Ising model on the checkerboard lattice, with J₁, J₂, J₂′, J₄ and h

The infinite checkerboard lattice consists of the integer points (x, y) with x + y odd, with metric R² = x² + y². Only symmetries that also keep the grid of points with x and y both even count. Each site has a spin σ = ±1, and H = Σ J σᵢσⱼ − Σ h σᵢ, counting each pair once, with couplings labelled by symmetry class.

class | R² | example | pairs per site
1 | 2 | (1,0) to (0,1) | 2
2 | 4 | (−1,0) to (1,0) | 1
2′ | 4 | (0,1) to (2,1) | 1
4 | 10 | (3,0) to (0,1) | 4

Bound the ground-state energy per site, E₀, for (J₁, J₂, J₂′, J₄, h) = (20, −18, 17, −5, 7), (5, 1, −1, −1, 15), (3, −1, −1, −1, 1), (3, 1, 3, −2, 11), (−20, 13, −2, 5, 15), (5, −2, 2, −1, 12), (3, −1, 1, 1, 21), (4, 2, 2, 1, 19) and (3, 1, −1, 1, 19).

With spatial averages M = ⟨σ⟩ and C = ⟨σᵢσⱼ⟩, the energy per site is E = 2J₁C₁ + J₂C₂ + J₂′C₂′ + 4J₄C₄ − hM. An inequality that holds in every state of a small cluster can be averaged over all the cluster's symmetry images. That makes it a linear constraint on these moments in any configuration, periodic or not. Below, a, b, c, … are the values on a cluster's sites, in order, and brackets give the classes of their pairs. Each step adds a constraint that the last optimum violates, and minimizes E again. The steps were picked from a wider search, with the final certificate known.

For (20, −18, 17, −5, 7), E = −7M + 40C₁ − 18C₂ + 17C₂′ − 20C₄. Term by term, E ≥ −102 at the moments (M, C₁, C₂, C₂′, C₄) = (1, −1, 1, −1, 1).
On the pair a (0,1), b (2,1) [in class 2′], L₁ = ⟨(1−a)(1−b)⟩ = 1 − 2M + C₂′ ≥ 0. It was −2 at the last optimum; now linear programming gives E ≥ −95 at (0, −1, 1, −1, 1).
On the triangle a (1,0), b (3,0), c (0,1) [ac in class 1; ab in 2; bc in 4], ⟨(a−b+c)²⟩ = 3 + 2C₁ − 2C₂ − 2C₄ ≥ 1, as the sum is odd, so L₂ = 1 + C₁ − C₂ − C₄ ≥ 0. It was −2; now E ≥ −59 at (0, −1, −1, −1, 1).
On (1,0), (0,1), (2,1) [ab, ac in 1; bc in 2′], (a+b+c)² ≥ 1 gives L₃ = 1 + 2C₁ + C₂′ ≥ 0. It was −2; now E ≥ −37 at (0, 0, 0, −1, 1).
On (1,0), (−2,1), (1,2) [ac in 2′; ab, bc in 4], (a−b+c)² ≥ 1 gives L₄ = 1 + C₂′ − 2C₄ ≥ 0. It was −2; now E ≥ −35 at (0, 0, 1, −1, 0).
The certificate is E + 35 = (7/2)L₁ + 18L₂ + 11L₃ + L₄ + (3/2)(1 + C₂′), in which no term is negative. From above, a search of periodic cells suggests σ = −1 only at (1,0), (3,0), (0,1), (0,3), with periods (4,0), (0,4) (8-site 2×2 cell). Per cell 8 of 16, 0 of 8, 8 of 8 and 16 of 32 pairs are antiparallel, which matches the optimum, so E₀ = −35.
Relative to the ordering energy (a uniformly random configuration’s energy minus this one’s), 35, the gap went 191%, 171%, 69%, 5.7%, 0, and dropping one constraint reopens it to 20% (L₁), 94% (L₂), 63% (L₃) or 5.7% (L₄). For general couplings the multipliers are h/2 on L₁, −J₂ on L₂, (2J₁ + J₂)/2 on L₃, (J₂ − 4J₄)/2 on L₄ and (2J₂′ + 4J₄ − 2J₁ − 2J₂ − h)/2 on (1 + C₂′). Varying h alone, the proof holds for 0 ≤ h ≤ 10.

For (5, 1, −1, −1, 15), E = −15M + 10C₁ + C₂ − C₂′ − 4C₄. With L₁ to L₄, E ≥ −31 at (1, −1, −1, 1, 1).
On (1,0), (0,1) [in class 1], L₅ = ⟨(1−a)(1−b)⟩ = 1 − 2M + C₁ ≥ 0. It was −2; now E ≥ −16 at (0, −1, −1, 1, 1).
On (1,0), (−2,1), (0,1) [ac in 1; bc in 2′; ab in 4], (a−b+c)² ≥ 1 gives L₆ = 1 + C₁ − C₂′ − C₄ ≥ 0. It was −2; now E ≥ −47/4 at (1/4, −1/2, −1, 0, 1/2).
On (0,−1), (3,0), (0,1) [ac in 2; ab, bc in 4], (a−b+c)² ≥ 1 gives L₇ = 1 + C₂ − 2C₄ ≥ 0. It was −1; now E ≥ −43/4 at (1/4, −1/2, 0, 0, 1/2).
On a (0,−1), b (1,0), c (3,0), d (0,1) [ab, bd in 1; ad, bc in 2; ac, cd in 4], ⟨(a+b−c+d−1)²⟩ = 5 − 4M + 4C₁ − 4C₄ ≥ 1, so L₈ = 1 − M + C₁ − C₄ ≥ 0. It was −1/4; now E ≥ −53/5 at (1/5, −3/5, −3/5, 1/5, 1/5).
On (−1,0), (1,0), (0,1) [ac, bc in 1; ab in 2], (a+b+c)² ≥ 1 gives L₉ = 1 + 2C₁ + C₂ ≥ 0. It was −4/5; now E ≥ −31/3 at (1/3, −1/3, −1/3, 1/3, 1/3).
On the square a (0,−1), b (−1,0), c (1,0), d (0,1) [ab, ac, bd, cd in 1; ad, bc in 2], ⟨(a+b+c+d−1)²⟩ = 5 − 8M + 8C₁ + 4C₂ ≥ 1, so L₁₀ = 1 − 2M + 2C₁ + C₂ ≥ 0. It was −2/3; now E ≥ −10 at (1/2, 0, 0, 1/2, 1/2).
The certificate is E + 10 = 6L₅ + L₆ + (1/2)L₇ + 2L₈ + (1/2)L₁₀. Take σ = −1 only at (3,0), (−2,1), (0,1), (3,2), with periods (4,4), (4,−4) (16-site 2√2×2√2 cell). Per cell 16 of 32, 8 of 16, 4 of 16 and 16 of 64 pairs are antiparallel, which matches the optimum, so E₀ = −10.
Relative to the ordering energy, 10, the gap went 210%, 60%, 18%, 7.5%, 6.0%, 3.3%, 0, and dropping one constraint reopens it to 50% (L₅), 5.0% (L₆), 10% (L₇), 4.0% (L₈) or 3.3% (L₁₀). For general couplings the multipliers are h − 2J₁ − J₂′ on L₅, −J₂′ on L₆, (2J₂ + h − 4J₁ − J₂′ − 4J₄)/4 on L₇, (4J₁ − 2J₂ + 3J₂′ − 4J₄ − h)/2 on L₈ and (4J₁ + 2J₂ + J₂′ + 4J₄ − h)/4 on L₁₀. Varying J₂′ alone, the proof holds for −7/3 ≤ J₂′ ≤ 0. Above 0 the structure is beaten by σ = −1 only where 3x + y ≡ 1 mod 8 (8-site cell), with moments (1/2, 0, 0, 0, 1/2).

For (3, −1, −1, −1, 1), E = −M + 6C₁ − C₂ − C₂′ − 4C₄. With L₁ to L₁₀, E ≥ −5 at (0, −1/2, 0, 0, 1/2).
The certificate is E + 5 = (3/2)L₂ + (3/4)L₃ + (1/4)L₄ + 2L₆ + (1/2)L₁₀. Take σ = −1 only where 3x + y ≡ 1, 3 mod 8 (8-site cell). Per cell 12 of 16, 4 of 8, 4 of 8 and 8 of 32 pairs are antiparallel, which matches the optimum, so E₀ = −5.
Relative to the ordering energy, 5, dropping one constraint reopens the gap to 20% (L₂) or 20% (L₆). Dropping just L₃, L₄ or L₁₀ costs nothing. As M = −(1/2)L₂ + (1/2)L₃ + (1/2)L₆ − (1/2)L₁₀, any configuration within ε of E₀ has −ε ≤ M ≤ (2/3)ε.

For (3, 1, 3, −2, 11), E = −11M + 6C₁ + C₂ + 3C₂′ − 8C₄. With L₁ to L₁₀, E ≥ −19/2 at (1/2, 0, 0, 0, 1/2).
The certificate is E + 19/2 = 3L₄ + 5L₅ + (3/4)L₇ + (1/2)L₈ + (1/4)L₁₀. Take σ = −1 only where 3x + y ≡ 1 mod 8 (8-site cell). Per cell 8 of 16, 4 of 8, 4 of 8 and 8 of 32 pairs are antiparallel, which matches the optimum, so E₀ = −19/2.
Relative to the ordering energy, 19/2, dropping one constraint reopens the gap to 3.2% (L₄), 16% (L₇), 1.1% (L₈) or 1.8% (L₁₀). Dropping just L₅ costs nothing. The simpler choice of σ = +1 everywhere has moments (1, 1, 1, 1, 1), so the certificate's nonzero term is L₁₀ = 2, and it lies (1/4)·2 = 1/2 above the lower bound.

For (−20, 13, −2, 5, 15), E = −15M − 40C₁ + 13C₂ − 2C₂′ + 20C₄. With L₁ to L₁₀, E ≥ −90 at (1, 1, −1, 1, −1).
On (3,0), (0,1) [in class 4], L₁₁ = ⟨(1−a)(1−b)⟩ = 1 − 2M + C₄ ≥ 0. It was −2; now E ≥ −75 at (0, 1, −1, 1, −1).
On the sites of L₉, (a+b−c)² ≥ 1 gives L₁₂ = 1 − 2C₁ + C₂ ≥ 0. It was −2; now E ≥ −49 at (0, 1, 1, 1, −1).
On the sites of L₆, (a+b−c)² ≥ 1 gives L₁₃ = 1 − C₁ − C₂′ + C₄ ≥ 0. It was −2; now E ≥ −45 at (0, 1, 1, −1, −1).
On the sites of L₃, (b+c−a)² ≥ 1 gives L₁₄ = 1 − 2C₁ + C₂′ ≥ 0. It was −2; now E ≥ −37 at (0, 1/3, −1/3, −1/3, −1).
On the sites of L₇, (a+b+c)² ≥ 1 gives L₁₅ = 1 + C₂ + 2C₄ ≥ 0. It was −4/3; now E ≥ −135/4 at (1/4, 1/2, 0, 0, −1/2).
On the sites of L₈, ⟨(a−b+c+d−1)²⟩ = 5 − 4M − 4C₁ + 4C₄ ≥ 1, so L₁₆ = 1 − M − C₁ + C₄ ≥ 0. It was −1/4; now E ≥ −30 at (1/3, 1/3, −1/3, 1/3, −1/3).
The certificate is E + 30 = (23/2)L₁₂ + 2L₁₃ + (3/2)L₁₅ + 15L₁₆. Take σ = −1 only where x − y ≡ 1, 3 mod 8 (8-site cell). Per cell 4 of 16, 4 of 8, 4 of 8 and 24 of 32 pairs are antiparallel, and the moments are (0, 1/2, 0, 0, −1/2), so E₀ = −30.
Relative to the ordering energy, 30, the gap went 200%, 150%, 63%, 50%, 23%, 13%, 0, and dropping one constraint reopens it to 51% (L₁₂), 13% (L₁₃), 10% (L₁₅) or 13% (L₁₆). The simpler choice of σ = −1 only where x − y ≡ 0 mod 3 (6-site cell) has moments (1/3, 1/3, −1/3, −1/3, −1/3), so the certificate's nonzero term is L₁₃ = 2/3, and it lies 2·(2/3) = 4/3 above the lower bound.

For (5, −2, 2, −1, 12), E = −12M + 10C₁ − 2C₂ + 2C₂′ − 4C₄. With L₁ to L₁₆, E ≥ −10 at (1/3, −1/3, 1/3, −1/3, 1/3).
On the square a (1,0), b (0,1), c (2,1), d (1,2) [ab, ac, bd, cd in 1; ad, bc in 2′], ⟨(a+b+c+d−1)²⟩ = 5 − 8M + 8C₁ + 4C₂′ ≥ 1, so L₁₇ = 1 − 2M + 2C₁ + C₂′ ≥ 0. It was −2/3; now E ≥ −9 at (1/2, 0, 1/2, 0, 1/2).
The certificate is E + 9 = 2L₂ + (1/2)L₄ + 4L₅ + L₈ + (3/2)L₁₇. Take σ = −1 only at (0,−1), (3,0), (0,1), (1,4), with periods (4,4), (4,−4) (16-site 2√2×2√2 cell). Per cell 16 of 32, 4 of 16, 8 of 16 and 16 of 64 pairs are antiparallel, which matches the optimum, so E₀ = −9.
Relative to the ordering energy, 9, the gap went 11%, 0, and dropping one constraint reopens it to 11% (L₂), 11% (L₅), 2.2% (L₈) or 11% (L₁₇). Dropping just L₄ costs nothing. For general couplings the multipliers are −J₂ on L₂, (2J₂′ + h − 4J₁ − J₂ − 4J₄)/4 on L₄, h − 2J₁ − J₂ on L₅, (4J₁ + 3J₂ − 2J₂′ − 4J₄ − h)/2 on L₈ and (4J₁ + J₂ + 2J₂′ + 4J₄ − h)/4 on L₁₇. Varying J₂′ alone, the proof holds for 1 ≤ J₂′ ≤ 3. Below 1 the structure is beaten by σ = −1 only where y ≡ 0 mod 3 (6-site cell), with moments (1/3, −1/3, 1/3, 1/3, 1/3).

For (3, −1, 1, 1, 21), E = −21M + 6C₁ − C₂ + C₂′ + 4C₄. With L₁ to L₁₇, E ≥ −23/2 at (1/2, 0, 1, 0, 0).
The certificate is E + 23/2 = (3/4)L₁ + L₂ + (9/2)L₅ + 5L₁₁ + (1/4)L₁₇. Take σ = −1 only where y ≡ 0 mod 4 (4-site cell). Per cell 4 of 8, 0 of 4, 2 of 4 and 8 of 16 pairs are antiparallel, which matches the optimum, so E₀ = −23/2.
Relative to the ordering energy, 23/2, dropping one constraint reopens the gap to 4.3% (L₁), 13% (L₅), 19% (L₁₁) or 1.4% (L₁₇). Dropping just L₂ costs nothing. As C₄ = −(1/2)L₁ − L₅ + L₁₁ + (1/2)L₁₇, any configuration within ε of E₀ has −(2/3)ε ≤ C₄ ≤ 2ε.

For (4, 2, 2, 1, 19), E = −19M + 8C₁ + 2C₂ + 2C₂′ + 4C₄. With L₁ to L₁₇, E ≥ −19/2 at (1/2, 0, 0, 0, 0).
The certificate is E + 19/2 = (3/4)L₁ + (3/2)L₅ + 2L₁₀ + 4L₁₁ + (5/4)L₁₇. Take σ = −1 only at (1,0), with periods (2,2), (2,−2) (4-site √2×√2 cell). Per cell 4 of 8, 2 of 4, 2 of 4 and 8 of 16 pairs are antiparallel, which matches the optimum, so E₀ = −19/2.
Relative to the ordering energy, 19/2, dropping one constraint reopens the gap to 5.3% (L₁), 5.3% (L₅), 21% (L₁₀), 21% (L₁₁) or 8.8% (L₁₇). As M = 1/2 − (1/4)L₁ − (1/2)L₅ + (1/4)L₁₇, any configuration within ε of E₀ has 1/2 − (1/3)ε ≤ M ≤ 1/2 + (1/5)ε.

For (3, 1, −1, 1, 19), E = −19M + 6C₁ + C₂ − C₂′ + 4C₄. With L₁ to L₁₇, E ≥ −32/3 at (2/3, 1/3, −1/3, 1, 1/3).
On (−1,0), (1,0) [in class 2], L₁₈ = ⟨(1−a)(1−b)⟩ = 1 − 2M + C₂ ≥ 0. It was −2/3; now E ≥ −21/2 at (1/2, 0, 0, 1, 0).
The certificate is E + 21/2 = (9/2)L₅ + (3/4)L₁₀ + 4L₁₁ + (1/4)L₁₈ + (1 − C₂′). Take σ = −1 only where y ≡ 1 mod 4 (4-site cell). Per cell 4 of 8, 2 of 4, 0 of 4 and 8 of 16 pairs are antiparallel, which matches the optimum, so E₀ = −21/2.
Relative to the ordering energy, 21/2, the gap went 1.6%, 0, and dropping one constraint reopens it to 12% (L₅), 4.8% (L₁₀), 14% (L₁₁) or 1.6% (L₁₈). The simpler choice of σ = −1 only where x ≡ 0 mod 2 (2-site cell) has moments (0, −1, 1, 1, −1), so the certificate's nonzero term is L₁₈ = 2, and it lies (1/4)·2 = 1/2 above the lower bound.

The searches whose results were kept took 0.3 s.